The double occupancy of N3 in 2H-1,2,3-triazole from energy bounds alone

2H-1,2,3-Triazole, C₂H₃N₃, is the planar ring N–NH–N–CH–CH, numbered 1 to 5 in that order. The ring atoms lie on a circle in the yz plane, with z pointing from its centre to N2 and numbers increasing from +z towards +y, and outside bonds are radial. Its bonds, and their symmetric copies, are N1–N2 = 1.32, N3–C4 = 1.32, C4–C5 = 1.43, N–H = 1.01 and C–H = 1.09 Å. Ĥ is the Coulomb Hamiltonian of 6 π electrons (30 more are frozen) in 5 orbitals: π₁² π₂² π₃² of Hartree–Fock (RHF) in cc-pVDZ, and the 2 virtual π combinations closest to the STO-3G space. Its rounded integrals define a finite-basis problem, not the continuum one. Energies are in mEh, with totals counted from E(RHF) = −240.788 Eh. The Fock levels are π₁ −646 (44% on N2), π₂ −393 (38% each on N1 and N3), π₃ −379 (35% on N2), π₄ 231 (30% each on N1 and N3) and π₅ 325 (38% each on C4 and C5). Percentages are uncertified weights of orbitals on atoms and, below, of vectors in excitations i → a of the RHF determinant (only the largest are listed).

ψ is the lowest of 28 ¹A₁ states (in C₂v), and A is the double occupancy of N3, n↑n↓ in its atomic π orbital, averaged over its C₂v images. Operators are projected on these states. Atomic orbitals are the valence STO-3G functions, projected on the active orbitals and Löwdin-orthogonalized. Enclose ⟨A⟩ in ψ from the concavity of the lowest energy of Ĥ + λA, using a sharp floor under the second level and these trial states, found anew at each λ in fixed orbitals: Ritz vectors in the Hartree–Fock determinant's Krylov spaces. Bounds are rounded outwards. Widths are taken from the printed bounds; other table entries, intermediate steps and diagnostics use unrounded values.

As exceptions, the worked example's bounds on ⟨A⟩, its δ, each λ* and ratios quoted in the text come from the printed numbers. The Ritz bound U is rounded up, and Temple's L down.

The RHF value is 0.34. A's spectrum lies between A₋ = 0 and A₊ = 1. With ψ as a trial state, the lowest ¹A₁ level of Ĥ + λ(A − 0.34) obeys E₀(λ) ≤ E₀(0) + λ(⟨A⟩ − 0.34). So ⟨A⟩ is enclosed by a Ritz bound U ≥ E₀(0) and Temple's L = E − σ²/(β − E) ≤ E₀(±λ), where E and σ are a trial state's mean energy and spread. β is the second level (at λ = 0, 54% π₃ → π₄) rounded down, and is proved by an untimed Cholesky factorization after lifting the lowest state. λ is in mEh.

Krylov 4 (4 functions) has U = −56.644. At λ = 50, L = −60.5923 − 14.542²/(244 + 60.5923) ≈ −61.287, so ⟨A⟩ ≥ 0.34 + (−61.287 + 56.644)/50 ≈ 0.247. At λ = −50, L = −53.4920 − 11.869²/(253 + 53.4920) ≈ −53.952, so ⟨A⟩ ≤ 0.34 + (−56.644 + 53.952)/50 ≈ 0.287.
λ | E | σ | β | L | ⟨A⟩
−200 | −49.159 | 12.3 | 259 | −49.650 | ≤ 0.306
−100 | −51.171 | 11.2 | 256 | −51.582 | ≤ 0.290
−50 | −53.492 | 11.9 | 253 | −53.952 | ≤ 0.287
−20 | −55.286 | 12.5 | 251 | −55.799 | ≤ 0.298
−10 | −55.949 | 12.8 | 250 | −56.483 | ≤ 0.324
0 | −56.644 | 13.1 | 249 | −57.202 | –
10 | −57.371 | 13.3 | 248 | −57.954 | ≥ 0.209
20 | −58.130 | 13.6 | 247 | −58.739 | ≥ 0.235
50 | −60.592 | 14.5 | 244 | −61.287 | ≥ 0.247
100 | −65.300 | 16.2 | 238 | −66.162 | ≥ 0.244
200 | −76.838 | 19.4 | 223 | −78.097 | ≥ 0.232

Summed over excited states, the uncertified curvature −E₀″(0) is χ = 2×0.0459²/306 (54% π₃ → π₄) + 2×0.273²/549 (42% π₁ → π₄) + 2×0.0554²/868 (28% π₂ π₃ → π₄ π₅) + 2×0.0738²/1082 (29% π₁ π₂ → π₄ π₅) + … ≈ 0.000324. If the uncertainty δ = U − L(0) = 0.558 and χ stayed constant, ±λ would give a width of 2δ/λ + χλ, which is least, 0.038, at λ* = √(1.116/0.000324) ≈ 59. Of the actual 0.040, rounding aside, about 43% comes from the errors of L, 41% from curvature and the rest from the error of U. Upper bounds E cannot replace L: doing so at λ = ±2 would claim [0.26856, 0.26920], and miss the true 0.26804.

For each trial space, trying round λ in a range set by λ*, the excitation gap and A's spread, and with the width in units of 0.0717, the distance from RHF's 0.3397 to the uncertified true 0.2680:
trial | dimension | ms each | δ | λ* | best λ tried | lower | upper | width
RHF | 1 | <0.1 | 200 | 1100 | ±500 | A₋ | 0.8 | 11
Krylov 2 | 2 | 0.2 | 19 | 340 | ±200 | 0.09 | 0.39 | 4.2
Krylov 4 | 4 | 0.4 | 0.56 | 59 | ±50 | 0.247 | 0.287 | 0.56
Krylov 6 | 6 | 0.6 | 0.016 | 9.9 | ±10 | 0.2647 | 0.2712 | 0.091
Krylov 8 | 8 | 0.9 | 0.00027 | 1.3 | ±1 | 0.26760 | 0.26848 | 0.012

From Krylov 4 to Krylov 8, δ shrinks 2100-fold and the width 45-fold. The RHF value, 0.339692, is first excluded by Krylov 4, and Krylov 8 proves that correlation in this space lowers ⟨A⟩ by 0.07121 to 0.07210.